A Delsarte–Yudin test of an extended cyclic code of length 41 and dimension 5 over GF(3) as a ground state of 1/r⁶ on S⁸¹

N = 243 classical particles lie on the unit sphere in ℝ⁸², and r is the chord between two. The energy E sums 1/r⁶ over all 29403 pairs, and E₀ is its minimum. The candidate is the sequences of length 40 over GF(3) that obey the linear recurrence with characteristic polynomial z⁵ + 2z⁴ + z³ + 2, each followed by its sum, with each symbol replaced by a vertex of an equilateral triangle centred at 0 and the whole vector normalized.

Bounds are rounded outwards (lower ones down, upper ones up). Unlike other decimals, differences from a bound (also as percentages) use its printed value, and shares of the slack are rounded so that they add up.

Words that differ in w places have the inner product 1 − (3/82)w. The code is linear, and listing it gives each word's partners as 40 at w = 24, 80 at w = 26, 80 at w = 29, 40 at w = 30, 2 at w = 41.

With t = x·y = 1 − r²/2, a pair has f(t) = 1/(2 − 2t)³. The zonal polynomials of S⁸¹ are P₁ = t, P₂ = (82t² − 1)/81, P₃ = (28t³ − t)/27, P₄ = (2408t⁴ − 168t² + 1)/2241, … Decimals are calculated from unrounded values, and then rounded.
t | partners n | f | P₂ | P₃ | P₄
−1/2 | 2 | 1/27 | 13/54 | −1/9 | 73/1494
−4/41 | 40 | 68921/729000 | −1/369 | 548/206763 | −0.00016997
−5/82 | 80 | 68921/658503 | −19/2214 | 1255/620289 | 0.00018236
2/41 | 80 | 68921/474552 | −11/1107 | −1046/620289 | 0.00027393
5/41 | 40 | 68921/373248 | 1/369 | −545/206763 | −0.00043102
So E/N = ½ Σ n f = 15.6168. The candidate's structure factors S_k = 1 + Σ n P_k are S₁ = 0, S₂ = 0, S₃ = 55503/68921, S₄ = 1.1102, so it's a 2-design. Any configuration's S_k are sums of squares, and for h = Σ c_k P_k,
2E/N = 243c₀ − h(1) + Σ n (f − h) + Σ_(k≥1) c_k S_k.
A bound needs h ≤ f and c₁, c₂, … ≥ 0.

In an ideal 3-design, the 242 partners would have Σt = −1, Σt² = 161/82, Σt³ = −1. Gauss quadrature puts them at the roots of 13120t² + 6642t − 79, that is at −0.5179, 0.0116, with weights 7.2, 234.8. Let h touch f nearby. The divided differences of f at −1/2, −1/2, 0, 0 are
order 0: 1/27, 1/27, 1/8, 1/8
order 1: 2/27, 19/108, 3/8
order 2: 11/54, 43/108
order 3: 7/18
Newton's products expand as
t + 1/2 = 1/2 + P₁
(t + 1/2)² = 43/164 + P₁ + (81/82) P₂
(t + 1/2)²t = 1/82 + (2/7) P₁ + (81/82) P₂ + (27/28) P₃
So h = 1171/8856 + (7/18) P₁ + (24/41) P₂ + (3/8) P₃. The slack f − h = (1/54)(t + 1/2)²t²(34 − 52t + 21t²)/(1 − t)³ is nonnegative on [−1, 1). Hence E₀/N ≥ (243c₀ − h(1))/2 = (243 × 1171/8856 − 40/27)/2, and
15.324 ≤ E₀/N ≤ 15.617.

These bounds differ by 0.293, which is 40% of the 0.726 saved over random positions. Of the slack, 5.8% comes from t = −4/41, 5.7% from t = −5/82, 6.7% from t = 2/41, 30.1% from t = 5/41 and 51.7% from S₃.

Lower degrees give 14.93 (degree 1, contacts at −0.004) and 15.19 (degree 2, contacts at −1, 0.004).